Handy–Bessis bounds for the well exp(4x) − 3 exp(3x) + 2 exp(2x) − 15 exp(x) + 0.5 exp(−x)

A particle on the whole line has H = ½p² + V, with V = exp(4x) − 3 exp(3x) + 2 exp(2x) − 15 exp(x) + 0.5 exp(−x) and ħ = m = 1. Bound the lowest level, E₀.

Bounds, including derived ones, are rounded outwards (lower ones down, upper ones up). Widths and widening factors come from the printed numbers.

In z = eˣ the potential is z⁴ − 3z³ + 2z² − 15z + 0.5z⁻¹, and a prime is d/dx = z d/dz. The lowest state has no node, so μₜ = ∫zᵗψ dx are the moments of a positive measure. For a test function h, (H − E)h = R with
  R = −0.5h″ + (z⁴ − 3z³ + 2z² − 15z + 0.5z⁻¹ − E)h.
At E = E₀, ∫Rψ dx = 0. Taking h = zᵗ for any integer t gives
  μₜ₊₄ − 3μₜ₊₃ + 2μₜ₊₂ − 15μₜ₊₁ − [0.5t² + E]μₜ + 0.5μₜ₋₁ = 0
With μ₀ = 1, in terms of E, μ₁, μ₋₁, μ₂ and μ₋₂,
  μ₄ = 45 + E + 9μ₁ + μ₋₁ + 3Eμ₋₁ + 7μ₂ − 1.5μ₋₂
  μ₃ = 15 − 2μ₁ + 0.5μ₋₁ + Eμ₋₁ + 3μ₂ − 0.5μ₋₂
  μ₅ = 104.5 + 3E + 31.5μ₁ + Eμ₁ + 2μ₋₁ + 7Eμ₋₁ + 30μ₂ − 3.5μ₋₂
  μ₋₃ = −4 + 6μ₁ + 30μ₋₁ − 2μ₂ + 4μ₋₂ + 2Eμ₋₂

Their Hankel matrix must be positive, also when weighted by z. Where that fails, some h has R > 0, which the integral above forbids at E₀. At E = −29,
  h = 2z² − 23z + 98.35 − 196.3z⁻¹ + 200z⁻² − 100z⁻³ + 20z⁻⁴ + z⁻⁵
  h″ = 8z² − 23z − 196.3z⁻¹ + 800z⁻² − 900z⁻³ + 320z⁻⁴ + 25z⁻⁵
  R = 2z⁶ − 29z⁵ + 171.35z⁴ − 567.35z³ + 1384.6z² − 3222.35z + 6505.15 − 8804.375z⁻¹ + 6838.85z⁻² − 2648z⁻³ + 355z⁻⁴ + 26.5z⁻⁵ + 0.5z⁻⁶
R is positive for z > 0, with minimum 0.079 at z ≈ 2.42. As h > 0 too, the local energy E + R/h exceeds E, and E₀ > −29 (Barta).
The table has the best bounds found as more moments are used, each with an exactly checked h. Diagonalization guides the search for E. The interval's width is relative to the first excitation energy, E₁ − E₀ ≈ 10.3.

moments | matrix size | E₀ | width | seconds
z⁻³ to z³ | 4 | ≥ −33.2 | — | 0.03
z⁻⁴ to z⁴ | 5 | ≥ −31.8 | — | 0.04
z⁻⁵ to z⁵ | 6 | [−31.0, 20.1] | 5.0 | 0.1
z⁻⁶ to z⁶ | 7 | [−28.2, 20.1] | 4.7 | 0.1
z⁻⁷ to z⁷ | 8 | [−27.9, −15.3] | 1.2 | 0.09
z⁻⁸ to z⁸ | 9 | [−27.9, −24.8] | 0.30 | 0.08
z⁻¹⁰ to z¹⁰ | 11 | [−26.41, −25.0] | 0.14 | 0.1
z⁻¹² to z¹² | 13 | [−26.27, −25.90] | 0.036 | 0.2
z⁻¹⁴ to z¹⁴ | 15 | [−26.108, −26.020] | 0.0085 | 0.2
z⁻¹⁶ to z¹⁶ | 17 | [−26.073, −26.049] | 0.0023 | 0.3

With moments from z⁻¹² to z¹²: leaving out the matrix weighted by z widens the interval to [−26.29, −25.89], by a factor of 1.08.

Let E* be the lowest level for V = exp(4x) − 1.5 exp(3x) + 2 exp(2x) − 15 exp(x) + 0.5 exp(−x). With test functions h,
  R = −0.5h″ + (z⁴ − 1.5z³ + 2z² − 15z + 0.5z⁻¹ − E)h
  μₜ₊₄ − 1.5μₜ₊₃ + 2μₜ₊₂ − 15μₜ₊₁ − [0.5t² + E]μₜ + 0.5μₜ₋₁ = 0
  μ₄ = 22.5 + E + 12μ₁ + 0.25μ₋₁ + 1.5Eμ₋₁ + 0.25μ₂ − 0.75μ₋₂
  μ₃ = 15 − 2μ₁ + 0.5μ₋₁ + Eμ₋₁ + 1.5μ₂ − 0.5μ₋₂
  μ₅ = 3.25 + 1.5E + 22.5μ₁ + Eμ₁ − 0.625μ₋₁ + 0.25Eμ₋₁ + 12.375μ₂ − 0.125μ₋₂
At E = −16.5,
  h = 100z² − 860z + 2613 − 3380z⁻¹ + 2200z⁻² − 700z⁻³ + 100z⁻⁴ + z⁻⁵
  h″ = 400z² − 860z − 3380z⁻¹ + 8800z⁻² − 6300z⁻³ + 1600z⁻⁴ + 25z⁻⁵
  R = 100z⁶ − 1010z⁵ + 4103z⁴ − 10519.5z³ + 26846z² − 63665z + 98934.5 − 87322.5z⁻¹ + 40908.5z⁻² − 8798z⁻³ + 485z⁻⁴ + 54z⁻⁵ + 0.5z⁻⁶
R is positive for z > 0, with minimum 7.9 at z ≈ 1.73. Also h > 0, so E* > −16.5.
Moments from z⁻¹⁶ to z¹⁶ put E* in [−14.3191, −14.306], and E* − E₀ in [11.7299, 11.7670].